Temple's bound by hand for the lowest S level of charges −1, −1, +4 with masses 2, 1, ∞

Particles 1, 2 and 3 have charges −1, −1, +4 and masses 2, 1, ∞, and move in continuous space. With ħ = 1,
H = p₁²/4 + p₂²/2 − 4/r₁ − 4/r₂ + 1/r₁₂,
where r₁ and r₂ are measured from particle 3.
The S sector has L = 0 and even parity. Its continuum starts at E∞ = −16, the 1s energy of the pair (1, 3). Enclose its lowest level E₁ with a single exponential, relative to the binding energy B = E∞ − E₁.

Bounds are rounded outwards (lower ones down, upper ones up). Gaps and the final percentages come from the printed numbers.

The next level. Removing the positive term 1/r₁₂ lowers the first levels to −24 (1s1s), −18 (1s2s) and −152/9 (1s3s). On 1s1s and 1s2s, r₁₂ has the matrix D ≈ [0.4282, −0.1297; −0.1297, 1.515], and by Cauchy–Schwarz 1/r₁₂ is at least the operator that is D⁻¹ on them and 0 elsewhere (Bazley's projection). Adding D⁻¹ to their energies gives [−21.602, 0.205; 0.205, −17.322], with eigenvalues −21.612 and −17.312. 1s3s and the higher states stay put, so, rounding down, E₂ ≥ −17.32. With no level in between, (H − E₁)(H + 17.32) ≥ 0, which is Temple's E₁ ≥ ⟨H⟩ − σ²/(−17.32 − ⟨H⟩) for a state with ⟨H⟩ < −17.32 and variance σ².

An uncorrelated function. Take φ = exp(−8r₁ − 3.6r₂), with θᵢ the angle at particle i:
Hφ/φ = −22.48 − 0.4/r₂ + 1/r₁₂.
Here ⟨1/r₂⟩ = 3.6 and ⟨1/r₁₂⟩ = 73512/24389, so ⟨H⟩ ≈ −22.4800 − 1.4400 + 3.0141 = −20.9059, which rounds up to −20.905. Also ⟨1/r₁₂²⟩ ≈ 15.95, ⟨1/r₂²⟩ = 25.92 and ⟨1/(r₂r₁₂)⟩ = 63504/4205. The covariances of 1/r₂ and 1/r₁₂ are
[13.0, 4.25; 4.25, 6.86].
Weighted by the coefficients in Hφ/φ, the diagonal gives 2.08 + 6.86 and the cross terms −3.40, so σ² ≈ 5.54. Subtracting 5.54/3.585 gives −22.46 ≤ E₁ ≤ −20.905.

A correlated function. Take φ = exp(−8r₁ − 4r₂ + 0.45r₁₂):
Hφ/φ ≈ −24.1519 + 0.325/r₁₂ + 1.8 cos θ₁ + 1.8 cos θ₂.
Here ⟨1/r₁₂⟩ ≈ 2.904, ⟨cos θ₁⟩ ≈ 0.4193 and ⟨cos θ₂⟩ ≈ 0.8386, so ⟨H⟩ ≈ −24.1519 + 0.9438 + 0.7547 + 1.5095 = −20.9439, which rounds up to −20.943. The covariances of 1/r₁₂, cos θ₁ and cos θ₂ are
[6.15, −0.143, −0.285; −0.143, 0.275, −0.0356; −0.285, −0.0356, 0.0801].
Weighted by the coefficients in Hφ/φ, the diagonal gives 0.65 + 0.89 + 0.26 and the cross terms −0.73, so σ² ≈ 1.07. Subtracting 1.07/3.623 gives −21.239 ≤ E₁ ≤ −20.943.

For scale, a separate calculation with 91 Hylleraas terms gives −20.992475 ≤ E₁ ≤ −20.992422, whose upper end gives B ≈ 4.99. These are several choices of exp(−αr₁ − βr₂ + γr₁₂), some tuned on a coarse grid:
choice | α, β, γ | E₁ ≤ | σ² | E₁ ≥ | gap/B
hydrogenic | 8, 4, 0 | −20.740 | 7.91 | −23.06 | 0.46
tuned for ⟨H⟩ at γ = 0 | 7.8, 3.4, 0 | −20.941 | 5.99 | −22.60 | 0.33
tuned for Temple at γ = 0 | 8, 3.6, 0 | −20.905 | 5.54 | −22.46 | 0.31
tuned for ⟨H⟩ | 8, 3.6, 0.3 | −20.9776 | 1.721 | −21.449 | 0.094
tuned for Temple | 8, 4, 0.45 | −20.943 | 1.07 | −21.239 | 0.059
exact cusps | 8, 4, 2/3 | −20.932 | 2.00 | −21.486 | 0.11

One more term, ψ = (1 + t f) exp(−8r₁ − 4r₂ + 0.45r₁₂), with t chosen for the lower bound:
f | t | E₁ ≤ | σ² | E₁ ≥ | gap/B
r₁₂² | −0.11 | −20.921 | 1.01 | −21.202 | 0.056
r₁r₂ cos θ₃ | 0.45 | −20.95559 | 0.6524 | −21.136 | 0.036
r₂ | 0.089 | −20.960 | 0.928 | −21.215 | 0.051
r₂² | 0.39 | −20.9688 | 0.828 | −21.196 | 0.046
The table leaves out f = r₁₂, (r₁ − r₂)², r₁r₂, r₁ and (r₁₂ − r₂), each of which removes under 3% of the lower bound's error. For f = r₁r₂ cos θ₃, in Lehmann's form, E₁ ≥ −17.32 + ‖(H + 17.32)ψ‖²/⟨ψ|H + 17.32|ψ⟩ ≈ −17.32 − (14.2013 − 1.58483t + 1.61688t²)/(3.62377 + 0.0253739t − 0.0684581t²), which at t = 0.45 is at least −21.136.

Measured from −20.992422, that function's upper bound is 0.74% of B higher and its lower bound 2.9% lower, against 60% without repulsion. Bazley's small matrix itself gives E₁ ≥ −21.62, which is 13% lower.